Closed-form bounds for a C₂₁H₁₅ radical with four hexagons in the Hubbard model

The molecule is C₂₁H₁₅, with the SMILES [CH2]C(=C)c1c2ccccc2cc2c1ccc1ccccc12. Its 21 carbons, numbered in that order, have one π orbital each, and the 24 bonds are 1–2–3, 4–5–…–21, 2–4, 4–13, 5–10, 12–21 and 16–21. The Hamiltonian is H = −t Σ hᵢⱼ + U Σ nᵢ↑nᵢ↓, where hᵢⱼ = Σσ (c†ᵢσ cⱼσ + h.c.) hops along a bond. Here t = 1 and U = 8, so energies are in units of t.

We bracket E₀, the lowest energy of this finite lattice model with 21 π electrons, from the bond graph and its spectrum. Working figures are rounded, while bounds come from interval arithmetic.

Bounds are rounded outwards (lower ones down, upper ones up), and working figures to the nearest. Gaps and percentages come from the printed bounds.

The graph is bipartite, with the 11 atoms 1, 3, 4, 6, 8, 10, 12, 14, 16, 18 and 20 on one sublattice and 10 on the other, so by Lieb's theorem the ground state has spin 1/2. Its adjacency matrix A has one zero eigenvalue, and the others are ±x, where y = x² solves y¹⁰ − 24y⁹ + 241y⁸ − … + 98 = 0. So x = 2.53468, 2.20660, 1.87341, 1.63937, 1.45998, 1.16712, 1.15632, 1, 0.71474 and 0.40923. Dropping the repulsion gives E₀ ≥ −2Σx ≥ −28.323.

Langer and Mattis's bound splits H − 42 by spin, into two copies of Tσ + 2Σsᵢ(nᵢσ − ½), where Tσ is one spin's hopping and sᵢ = 2nᵢ,−σ − 1 = ±1 is conserved. With s the diagonal matrix of those signs, each is at least −½tr√(A² + 4 − 2(As + sA)). Changing sign on one sublattice reverses only the last term, so by concavity it can be dropped:
E₀ ≥ 42 − tr√(A² + 4) ≈ 42 − 2(3.2287 + 2.9781 + 2.7404 + 2.5860 + 2.4762 + 2.3156 + 2.3102 + 2.2361 + 2.1239 + 2.0414) − 2 = −10.0732, and the certified bound is E₀ ≥ −10.074.

Counting closed walks avoids the eigenvalues. From tr A² = 48, Jensen's inequality gives E₀ ≥ 42 − 21√(16/7 + 4) ≥ −10.650. The graph has 24 bonds, 35 two-bond paths, 51 three-bond paths, eight three-armed stars and four 6-cycles, so tr A⁴ = 2×24 + 4×35 = 188 and tr A⁶ = 2×24 + 12×35 + 6×51 + 12×8 + 12×4 = 918. The Gauss rule with these moments of y = x² has nodes at the roots of 822y² − 5127y + 4360, 1.01585 and 5.22138, with weights 14.65902 and 6.34098. It can only overestimate √(y + 4), whose fourth derivative is negative, so E₀ ≥ −10.086, which recovers 98% of the 0.576 that Jensen lost.

For upper bounds, let the two spins fill the negative levels of −A with opposite staggered potentials ±Δ. At Δ = 3.7, with ω = √(x² + Δ²), each eigenvalue ±x contributes −x²/ω to the hopping energy and Δ/ω to the total staggered moment.

x | eigenvalues | ω | x²/ω | Δ/ω
2.53468 | 2 | 4.48493 | 1.43249 | 0.82499
2.20660 | 2 | 4.30803 | 1.13023 | 0.85886
1.87341 | 2 | 4.14725 | 0.84626 | 0.89216
1.63937 | 2 | 4.04692 | 0.66409 | 0.91428
1.45998 | 2 | 3.97763 | 0.53588 | 0.93020
1.16712 | 2 | 3.87971 | 0.35110 | 0.95368
1.15632 | 2 | 3.87648 | 0.34492 | 0.95447
1.00000 | 2 | 3.83275 | 0.26091 | 0.96536
0.71474 | 2 | 3.76840 | 0.13556 | 0.98185
0.40923 | 2 | 3.72256 | 0.04499 | 0.99394
0.00000 | 1 | 3.70000 | 0.00000 | 1.00000

The hopping energy is −11.49286, and the moment per atom is m = 0.930456. Each atom's double occupancy is (1 − mᵢ²)/4, and uneven moments only lower the total, so this spin-density wave's repulsion is at most 42(1 − m²) ≈ 5.63857, and E₀ ≤ −5.854. A self-consistent unrestricted determinant reaches −5.867, with |n↑ − n↓| = 0.97 (1, 3), 0.94 (6, 7, 8, 9, 11, 14, 15, 17, 18, 19, 20) and 0.91 (2, 4, 5, 10, 12, 13, 16, 21) on the atoms in brackets.

A product of singlets puts the six-electron ground state on the hexagons {4, 5, 10, 11, 12, 13} and {16, 17, 18, 19, 20, 21} (at most −2.0481 each) and the two-electron one on 2–3, 6–7, 8–9 and 14–15 (4 − √20 = −0.4721 each), and leaves one electron on atom 1. The other eight bonds average to zero, so E₀ ≤ −5.984.

With the product of singlets, −10.074 ≤ E₀ ≤ −5.984, a gap of 68% of that state's binding energy from separate atoms. Redoing the closed-form constructions at other U gives:

U | E₀ ≥ | ≤ spin-density wave | ≤ product of singlets | gap to the best of these
0.5 | −25.967 | −25.703 | −21.612 | 1.0%
1 | −23.883 | −23.093 | −19.448 | 3.4%
2 | −20.417 | −17.975 | −15.763 | 14%
4 | −15.502 | −10.972 | −10.651 | 41%
16 | −5.680 | −2.981 | −3.105 | 83%